Two spin-½ fermions in a box with two barriers, in one dimension

Two spin-½ fermions (ħ = m = 1) move in the continuum between hard walls at x = ±5, in the potential v(x) = χ[−2, −1] + χ[1, 2], where χ is 1 on its interval and 0 elsewhere. They have the softened dipolar repulsion w(r) = 1/(r² + 0.5625)^(3/2). E is the lowest singlet, and E′ the lowest triplet.

Bounds, including those on one-particle levels and Onsager's cost, are rounded outwards (lower ones down, upper ones up). Tabulated gaps come from the printed numbers.

The lowest one-particle levels are:
orbital | free wavenumber | energy to first order in v | certified at least
1 | (1/10)π | 0.049 + 0.316 | 0.279
2 | (1/5)π | 0.197 + 0.258 | 0.345
3 | (3/10)π | 0.444 + 0.037 | 0.487
4 | (2/5)π | 0.790 + 0.322 | 1.152
5 | (1/2)π | 1.234 + 0.200 | 1.422
Dropping w gives E ≥ 2 × 0.279 = 0.558.

Onsager: w is positive definite, so the two particles with countercharges 0.2 and 0.2 at −2.75 and 2.75 have energy ≥ 0, self-terms included. In place of their repulsion, v gains 0.2w(|x + 2.75|) + 0.2w(|x − 2.75|), at a cost of ½(2 + 0.2² + 0.2²)w(0) + 0.04w(5.5) ≤ 2.466. The new levels give E ≥ 2 × 0.387 − 2.466 = −1.692, worse than dropping w.

A preliminary trial state gives E ≤ 0.65. Bazley's inequality w ≥ P[P(w + c)⁻¹P]⁻¹P − c holds for any projection P and shift c > 0. If P keeps the orbital products with energy under the cutoff 0.65 + c, all others stay at or above 0.65, and a finite matrix gives the bound. For the orbitals (1,1) alone, ⟨w⟩ ≈ 0.401 would become 1/5.505 − 0.1 ≈ 0.082 at c = 0.1. The cutoff 0.75 keeps (1,1), (1,2) and (2,2), where 1/(w + 0.1) ≈ [[5.505, 0, −2.522], [0, 3.598, 0], [−2.522, 0, 5.600]]. From unrounded entries and orbital energies, H becomes [[0.688, 0, 0.103], [0, 0.803, 0], [0.103, 0, 0.816]], which gives 0.630. The best trial state's main configurations in the first eight orbitals have these uncertified weights.
orbitals | energy | in that matrix's lowest state | in the best trial state
(1,1) | 2 × 0.279 = 0.558 | 0.7642 | 0.6067
(2,2) | 2 × 0.345 = 0.690 | 0.2358 | 0.3131
(1,3) | 0.279 + 0.487 = 0.766 | left out | 0.0700
(3,3) | 2 × 0.487 = 0.974 | left out | 0.0088
(2,4) | 0.345 + 1.152 = 1.497 | left out | 0.0007
(4,4) | 2 × 1.152 = 2.304 | left out | 0.0003
(1,5) | 0.279 + 1.422 = 1.701 | left out | 0.0002
all others | – | under 0.0005 | 0.0002

Rayleigh–Ritz gives upper bounds, and gaps are relative to w's effect, 0.0845.
c | cutoff | states | lower | upper | gap | time
0.1 | 0.75 | 3 | 0.63 | 0.74 | 130% | 20 ms
1 | 1.65 | 9 | 0.6418 | 0.6439 | 2.5% | 30 ms
3 | 3.65 | 24 | 0.64246 | 0.64270 | 0.28% | 20 ms
10 | 10.65 | 80 | 0.642522 | 0.642550 | 0.033% | 30 ms
30 | 30.65 | 237 | 0.642523 | 0.642547 | 0.028% | 70 ms
So 0.642523 ≤ E ≤ 0.642547. Even without w, the enclosures of the orbital energies would leave a gap of 3.0×10⁻⁵. The trial state has ⟨w⟩ ≈ 0.0225 and largest natural occupations 1.3365, 0.6277, 0.0351, 0.0006.

The same method encloses the other state.
state | bound without w | main orbitals and weight | lower | upper | minus E
lowest triplet | 0.624 | (1,2), 99% | 0.645474 | 0.645497 | [0.002927, 0.002974]

Other repulsions give:
w | E | E′ − E
0.1/(r² + 0.5625)^(3/2) | [0.58856, 0.58860] | [0.03871, 0.03879]
0.25/(r² + 0.5625)^(3/2) | [0.61061, 0.61064] | [0.02024, 0.02030]
0.5/(r² + 0.5625)^(3/2) | [0.62712, 0.62716] | [0.00910, 0.00917]
1.5/(r² + 0.5625)^(3/2) | [0.65199, 0.65202] | [0.00120, 0.00127]